Flux 0 or π in the Hubbard model on a chain with four-rings and four sites per cell

Spin-½ electrons move on an infinite one-dimensional lattice with sites A, B, C and D in each cell. Each cell's bonds, with the far end's cell offset in brackets, are of four types:
  α: A–B, C–D
  β: A–C
  γ: B–D
  δ: D–B(1)
Coordination numbers are 2 for A and C, and 3 for B and D.

  H = −Σ_bonds t T_ij + Σ_sites U d_i,

with T_ij = Σ_σ (c†_iσ c_jσ + h.c.), n_i = n_i↑ + n_i↓ and d_i = n_i↑ n_i↓. Here t = 1 and U = 8. In a second model t has the opposite sign on C–D, in every cell. Which has the lower ground-state energy per site e, at n = 1/4, 1/2, 3/4, 1 and 5/4 electrons per site?

Bounds are rounded outwards (lower ones down, upper ones up). Gaps come from the printed numbers.

Only the product of signs around a ring matters. The mean diagonal element of the k-th power of the matrix −t_ij sums closed walks of k steps. For k = 2 to 6 it is 2.5, 0, 12.5, 0 and 70 in the first model, and 2.5, 0, 8.5, 0 and 34 in the second, so rings of four sites tell them apart.

Lower bounds come from Anderson's argument. In a symmetry-averaged state equivalent terms have equal means, so one cell of H − μ Σ n_i has the same mean as any cluster operator h with the same total coefficient for each type of term. That mean is at least the lowest level of h over all particle numbers, or the sum of these if several clusters share h. The equivalent sites are A ~ C and B ~ D. In the second model the symmetries may change signs of c, so within a type a hopping on a reversed bond counts with a minus sign. The coefficients are optimized on the sites A0 B0 C0 D0 (I) and B0 C0 D0 B1 (II), and then on A0 B0 C0 D0 A1 B1 D1, there with T_ij and S_i·S_j allowed on further pairs (S_i the spin at i), in 2 s a point. Sites are named by position, so B1 is site B of cell 1. Upper bounds are from matrix-product states of bond dimension up to 56. The gap between the two is given relative to the energy that the upper bound gains over uncorrelated sites, filled at random so as to minimize just the on-site terms.

For the first model at n = 3/4, with sites numbered from 1 as listed, the coefficients on four sites, at μ = 0.95, round to
  h on I = −1.51(T_12 + T_34)/2 − T_13 − 0.58 T_24 + 14.78(d_1 + d_3)/2 + 5.67(d_2 + d_4)/2 − 1.78(n_1 + n_3)/2 − 0.88(n_2 + n_4)/2.
  h on II = −0.49 T_23 − 0.42 T_13 − T_34 + 1.22 d_2 + 0.29 d_1 + 6.45 d_3 + 3.59 d_4 − 0.12 n_2 − 0.64 n_3 − 0.38 n_4.
With 0, 1, 2, … electrons the lowest levels are about 0.00, −2.33, −3.892, −3.913, −3.899, −1.53, 1.31, 7.51, 15.13 on I; 0.00, −1.67, −2.320, −2.321, −2.16, −1.75, −0.59, 3.05, 9.27 on II. The proved minima give e ≥ [−3.9127 − 2.3210 + 0.95 × 3]/4 ≥ −0.8460. A separate certificate, not shown, has less rounded coefficients, and its own minima over all particle numbers give −0.8457.

For the second, the coefficients on four sites, at μ = 0.51, round to
  h on I = −0.65 T_12 + 0.66 T_34 − T_13 − 0.56 T_24 + 7.08 d_1 + 7.09 d_3 + 2.16 d_2 + 2.16 d_4 − 0.37 n_1 − 0.37 n_3 + 0.06 n_2 + 0.06 n_4.
  h on II = 0.69 T_23 − 0.44 T_13 − T_34 + 1.83 d_2 + 0.19 d_1 + 7.65 d_3 + 3.84 d_4 − 0.28 n_2 + 0.03 n_1 − 0.72 n_3 − 0.45 n_4.
The levels are about 0.00, −1.57, −2.37, −2.446, −2.13, 0.23, 3.12, 9.46, 17.25 on I; 0.00, −1.84, −2.649, −2.648, −2.50, −2.13, −0.49, 3.37, 10.67 on II. The proved minima give e ≥ [−2.4465 − 2.6493 + 0.51 × 3]/4 ≥ −0.8915. A separate certificate with less rounded coefficients gives −0.8905.

The table's other lower bounds, including all those on 7 sites, come from separate certificates that are not shown. Unless stated otherwise, what follows uses the better lower bound in each row.
n | model | lower bound, 4 sites | lower bound, 7 sites | upper bound | uncorrelated sites | gap
1/4 | first | −0.6293 | −0.5972 | −0.5657 | 0 | 5.6%
1/4 | second | −0.5294 | −0.4958 | −0.4828 | 0 | 2.7%
1/2 | first | −1.0148 | −0.8824 | −0.8629 | 0 | 2.3%
1/2 | second | −0.9134 | −0.8231 | −0.7953 | 0 | 3.5%
3/4 | first | −0.8457 | −0.7549 | −0.7192 | 0 | 5.0%
3/4 | second | −0.8905 | −0.7886 | −0.7497 | 0 | 5.2%
1 | first | −0.4639 | −0.3965 | −0.3745 | 0 | 5.9%
1 | second | −0.4898 | −0.4337 | −0.4153 | 0 | 4.4%
5/4 | first | 1.1542 | 1.2451 | 1.2808 | 2.0000 | 5.0%
5/4 | second | 1.1095 | 1.2114 | 1.2503 | 2.0000 | 5.2%

The second energy minus the first lies, at
  n = 1/4: between −0.4958 + 0.5657 = 0.0699 and −0.4828 + 0.5972 = 0.1144, so the first model is lower.
  n = 1/2: between −0.8231 + 0.8629 = 0.0398 and −0.7953 + 0.8824 = 0.0871, so the first model is lower.
  n = 3/4: between −0.7886 + 0.7192 = −0.0694 and −0.7497 + 0.7549 = 0.0052, so these bounds do not decide. The trial energies differ by −0.0305.
  n = 1: between −0.4337 + 0.3745 = −0.0592 and −0.4153 + 0.3965 = −0.0188, so the second model is lower.
  n = 5/4: between 1.2114 − 1.2808 = −0.0694 and 1.2503 − 1.2451 = 0.0052, so these bounds do not decide. The trial energies differ by −0.0305.
The 4-site bounds already decide n = 1/4. By continuity the two energies cross between n = 1/2 and 1.